Certified bond orders and charges of furfural in the extended Hubbard model

The molecule is C₅H₄O₂, with the SMILES O=Cc1ccco1. Its seven heavy atoms, numbered in that order, have one π orbital each, and the seven bonds are 1–2–…–7 and 3–7. The Hamiltonian is H = −t Σ hᵢⱼ + Σ εᵢnᵢ + U Σ nᵢ↑nᵢ↓ + V Σ (nᵢ − zᵢ)(nⱼ − zⱼ), where hᵢⱼ = Σσ (c†ᵢσ cⱼσ + h.c.) hops along a bond. Here t = 1, U = 3 and V = 0.5 on the bonds, so energies are in units of t. The site energy εᵢ is −1 on oxygen 1, −3.5 on oxygen 7, and 0 elsewhere. The core charge zᵢ is 2 on atom 7, and 1 elsewhere.

Consider the lowest state of this finite lattice model with eight π electrons and total spin S = Sᶻ = 0, or the equal mixture if there are several. We bound its expectation values of 12 local operators X, such as h₁₂, n₇, n₂↑n₂↓ and S₁·S₂. A bond's order is ⟨hᵢⱼ⟩/2.

Bounds are rounded outwards (lower ones down, upper ones up, after a tiny safety margin that can shift even round values). Ratios and percentages come from the printed numbers.

The Hückel levels are −4.057, −1.826, −1.383, −0.709, 0.385, 1.301 and 1.790, so eight free electrons close a shell below a gap of 1.094. Atom by atom, the frontier orbitals are (0.46, −0.13, −0.55, −0.27, 0.36, 0.52, 0.01) at −0.709 and (0.41, −0.57, −0.19, 0.47, 0.01, −0.47, 0.17) at 0.385. A Lanczos vector of spin 0 over 1225 determinants shows that the lowest singlet has ⟨H⟩ ≤ −9.9467, against −9.2897 for the best determinant found, a correlation energy of 0.6570. So that singlet's ⟨X⟩ lies between the least and greatest values over all moments that obey its ceiling on ⟨H⟩, make ⟨A†B⟩ a positive semidefinite matrix, and have ⟨A†Z⟩ = 0 for Z = Σnᵢ − 8 and the total Sᶻ and S⁺. They are also invariant under spin rotations. A and B run over 1, cᵢσ, nᵢ, nᵢ↑nᵢ↓, cᵢ↑cᵢ↓ and the spins Sᵢ and the families below, together with adjoints, spin-rotated images and i ↔ j.

level | added | moments | ⟨H⟩ ≥ | room under the ceiling | room/correlation energy | seconds for all X
1 | nᵢ↓cᵢ↑ on the 7 atoms | 224 | −10.6570 | 0.7103 | 108% | 2.6
2 | c†c and cc on all 21 pairs (the D, Q and G conditions) | 854 | −10.0195 | 0.0728 | 11% | 55
3 | Sᶻᵢcⱼ↑ + S⁻ᵢcⱼ↓ on the 7 bonds; nᵢcⱼ↑ on the 7 bonds; c†ⱼ↓cᵢ↑cᵢ↓ on the 7 bonds | 1636 | −9.9766 | 0.0299 | 4.6% | 150
4 | stationarity conditions, ⟨[H, A†B]⟩ = 0, true of any eigenstate, for A and B of the form cᵢ↑ or nᵢ↓cᵢ↑ | 1684 | −9.9735 | 0.0268 | 4.1% | 160

Each end of each interval on ⟨X⟩ has its own verified certificate.

X | free electrons | level 1 | level 2 | level 3 | level 4 | trial state
h₁₂ | 1.451 | [0.35, 2.00] | [1.24, 1.77] | [1.376, 1.712] | [1.480, 1.626] | 1.582
h₂₃ | 1.051 | [−0.19, 1.75] | [0.49, 1.16] | [0.586, 1.023] | [0.694, 0.915] | 0.784
h₃₄ | 1.388 | [0.11, 1.88] | [0.97, 1.55] | [1.118, 1.481] | [1.205, 1.394] | 1.322
h₃₇ | 0.567 | [−0.14, 1.47] | [0.46, 0.96] | [0.564, 0.877] | [0.676, 0.764] | 0.723
h₄₅ | 1.176 | [0.04, 1.88] | [0.72, 1.39] | [0.836, 1.263] | [0.951, 1.168] | 1.051
h₁₂ − h₃₇ | 0.884 | [−0.52, 1.82] | [0.46, 1.16] | [0.608, 1.053] | [0.760, 0.914] | 0.859
n₂ | 0.702 | [0.40, 1.47] | [0.73, 1.06] | [0.787, 0.994] | [0.870, 0.915] | 0.886
n₇ | 1.857 | [1.25, 2.00] | [1.62, 1.89] | [1.683, 1.845] | [1.746, 1.794] | 1.773
n₂↑n₂↓ | 0.123 | [−0.01, 0.53] | [0.041, 0.196] | [0.061, 0.164] | [0.094, 0.126] | 0.106
n₇↑n₇↓ | 0.863 | [0.29, 1.00] | [0.63, 0.89] | [0.694, 0.848] | [0.753, 0.801] | 0.780
S₁·S₂ | −0.197 | [−0.72, 0.72] | [−0.55, −0.30] | [−0.510, −0.354] | [−0.465, −0.398] | −0.443
S₃·S₇ | −0.030 | [−0.53, 0.53] | [−0.126, −0.003] | [−0.096, −0.020] | [−0.077, −0.032] | −0.054

Level 2 proves that bond 1–2 has a higher order than 3–7 and that the interaction lowers ⟨S₁·S₂⟩. Level 3 proves that atom 2 has a positive π charge. No level proves that the interaction lowers ⟨n₂↑n₂↓⟩, as in the trial state. Subtracting level 4's intervals of h₁₂ and h₃₇ would give [0.716, 0.950], 1.52 times as wide as bounding the difference itself. Stationarity narrows the intervals by 41% for S₃·S₇ up to 78% for n₂.

A worse trial state raises the ceiling. At level 3 the interval for h₃₇ then grows like this:

ceiling raised by | room | interval | width/√room
0 | 0.0299 | [0.564, 0.877] | 1.8
0.03 | 0.0599 | [0.496, 0.939] | 1.8
0.09 | 0.1199 | [0.397, 1.025] | 1.8
0.4 | 0.4299 | [0.081, 1.276] | 1.8

From the first row to the third, the width goes as the room to the power 0.50, near the ½ expected if the least energy at fixed ⟨X⟩ is quadratic in ⟨X⟩.